Gap of the spin-5/2 XXZ ferromagnet with kinks

An infinite spin-5/2 chain has H = Σhᵢ, with h = 25/4 − SᶻSᶻ′ − (3/5)(SˣSˣ′ + SʸSʸ′) + (2)(Sᶻ − Sᶻ′), where the prime marks the right site. Bound Δ, the infimum of the positive spectrum above the two polarized states and the kinks from down on the left to up on the right.

All bounds are rounded outwards (lower ones down, upper ones up). The percentage width comes from the printed bounds, as does the percentage after “at least”, which is rounded down.

Count Sᶻ + 5/2 particles on each site. A diagonal similarity turns −H into a Markov generator. A particle hops from a site with a to a neighbour with b at rate u(a)v(b) times 9/10 to the right and 1/10 to the left, where u(1…5) = 1, 2, 3, 4, 5 and v(0…4) = 5, 4, 3, 2, 1. By occupations, minus the generator has these nonzero blocks on one bond:
01 10 (and 1 more with this spectrum): [[1,−1], [−9,9]]/2, eigenvalues 0, 5
02 11 20 (and 1 more with this spectrum): [[5,−5,0], [−18,20,−2], [0,−45,45]]/5, characteristic polynomial x(5x² − 70x + 209), eigenvalues 0, (35 − 6√5)/5, (35 + 6√5)/5
03 12 21 30 (and 1 more with this spectrum): [[15,−15,0,0], [−27,35,−8,0], [0,−72,75,−3], [0,0,−135,135]]/10, characteristic polynomial x(25x³ − 650x² + 4941x − 10620), eigenvalues 0, 3.67, 8.16, 14.2
04 13 22 31 40 (and 1 more with this spectrum): [[10,−10,0,0,0], [−9,15,−6,0,0], [0,−27,30,−3,0], [0,0,−54,55,−1], [0,0,0,−90,90]]/5, eigenvalues 0, 3.10, 6.65, 11.7, 18.5
05 14 23 32 41 50: [[25,−25,0,0,0,0], [−9,25,−16,0,0,0], [0,−36,45,−9,0,0], [0,0,−81,85,−4,0], [0,0,0,−144,145,−1], [0,0,0,0,−225,225]]/10, eigenvalues 0, 2.68, 5.12, 9.25, 15.2, …
The largest eigenvalue of any block is at most 114/5. The slowest blocks on two bonds are
001 010 100 (and 1 more with this spectrum): [[1,−1,0], [−9,10,−1], [0,−9,9]]/2, eigenvalues 0, 7/2, 13/2
002 011 020 101 110 200 (and 1 more with this spectrum): [[10,−10,0,0,0,0], [−36,45,−4,−5,0,0], [0,−90,100,0,−10,0], [0,−45,0,50,−5,0], [0,0,−36,−45,85,−4], [0,0,0,0,−90,90]]/10, eigenvalues 0, 3.22, 5.94, 6.87, 9.75, …
3 particles (and 1 more with this spectrum): eigenvalues 0, 2.89, 5.38, 6.39, 8.79, …
4 particles (and 1 more with this spectrum): eigenvalues 0, 2.57, 4.75, 5.91, 7.71, …
5 particles (and 1 more with this spectrum): eigenvalues 0, 2.33, 4.01, 5.37, 6.56, …
6 particles (and 1 more with this spectrum): eigenvalues 0, 2.52, 4.43, 5.52, 7.23, …
7 particles (and 1 more with this spectrum): eigenvalues 0, 2.69, 4.53, 5.59, 7.68, …

Upper bounds. A lone particle or hole has the band w(1 − (3/5)cos k), with w = 5, so Δ ≤ 2. A kink's sector has exactly one zero mode, so by min–max the second level of any truncation is at least Δ. The configurations …0055…, …001455…, …0010455…, …002355…, …0015455… give [[25,−25,0,0,0], [−9,35,−5,−16,−5], [0,−45,75,0,0], [0,−36,0,65,0], [0,−45,0,0,75]]/10, whose lowest level is about 0.646 and whose second is at most 3.33. A droplet, a few particles in the empty chain or holes in the full one, has no zero mode, so its first level counts. It is taken up to translation, at k = 0. Keeping more and more configurations, and leaving out sectors that repeat a last bound:
sector of | configurations kept | Δ ≤ | seconds, including any abandoned larger truncations
…0055… | 5, 23, 240 | 3.33, 2.45, 1.830 | 0.7
…00155… | 7, 30, 294 | 3.82, 2.58, 1.89 | 0.7
…00255… | 8, 34, 325 | 4.35, 2.73, 1.94 | 0.7
…00200… | 3, 5, 9, 15, 31 | 4.64, 4.15, 4.00, 3.97, 3.96 | 0.05
…00300… | 6, 15, 45, 120, 496 | 7.19, 6.18, 5.89, 5.84, 5.84 | 1
…00400… | 7, 22, 95, 372 | 11.4, 8.64, 7.75, 7.62 | 0.9
…00500… | 8, 30, 175 | 14.8, 10.9, 9.46 | 0.9
…005100… | 12, 51, 331 | 16.9, 12.7, 11.1 | 0.9

Lower bounds. Let εₘ be the least nonzero level of m consecutive terms with open ends. Terms more than 1 apart commute, so their products are ≥ 0, and ‖h‖ ≤ 114/5. Squaring the block and adding its translates, as Knabe did, then gives Δ ≥ (mεₘ − 114/5)/(m − 1), which no length below makes positive. More flexibly, a semidefinite program makes Σᵢⱼhᵢhⱼ/(m − |i − j|) − γΣhᵢ/m + Y⊗1 − 1⊗Y ≥ 0 on the block, where Y acts on the excited states of m − 1 terms, within each class of strings that they connect. Over all translates Y cancels and only distant products are missing, so H² ≥ γH and Δ ≥ γ.
m | largest matrix | εₘ ≥ | particles in it | unknowns in Y | γ | seconds
2 | 27 | 2.326 | 5 | 55 | 1.759 | 0.2
3 | 146 | 2.041 | 10 | 2058 | 1.766 | 6

What mattered at m = 2. Each version of that inequality is limited by a worst block state (uncertified), whose products at distance 0, 1, … add up to about the best γ, in units of its energy.
version | % of its energy in the leading parts of h, by particles n on the bond | products by distance | γ
Y = 0 | n = 5: 61, n = 2: 8, n = 8: 8, n = 1: 5, the rest: 18 | 3.366, −1.866 | 1.49
full | n = 5: 40, n = 1: 15, n = 9: 15, n = 2: 8, the rest: 22 | 3.778, −2.018 | 1.759

So 1.766 ≤ Δ ≤ 1.830, a width of 3.5% of the upper bound. The sector of …0055… therefore has a level at least 8.5% below the lone particle's and hole's bands.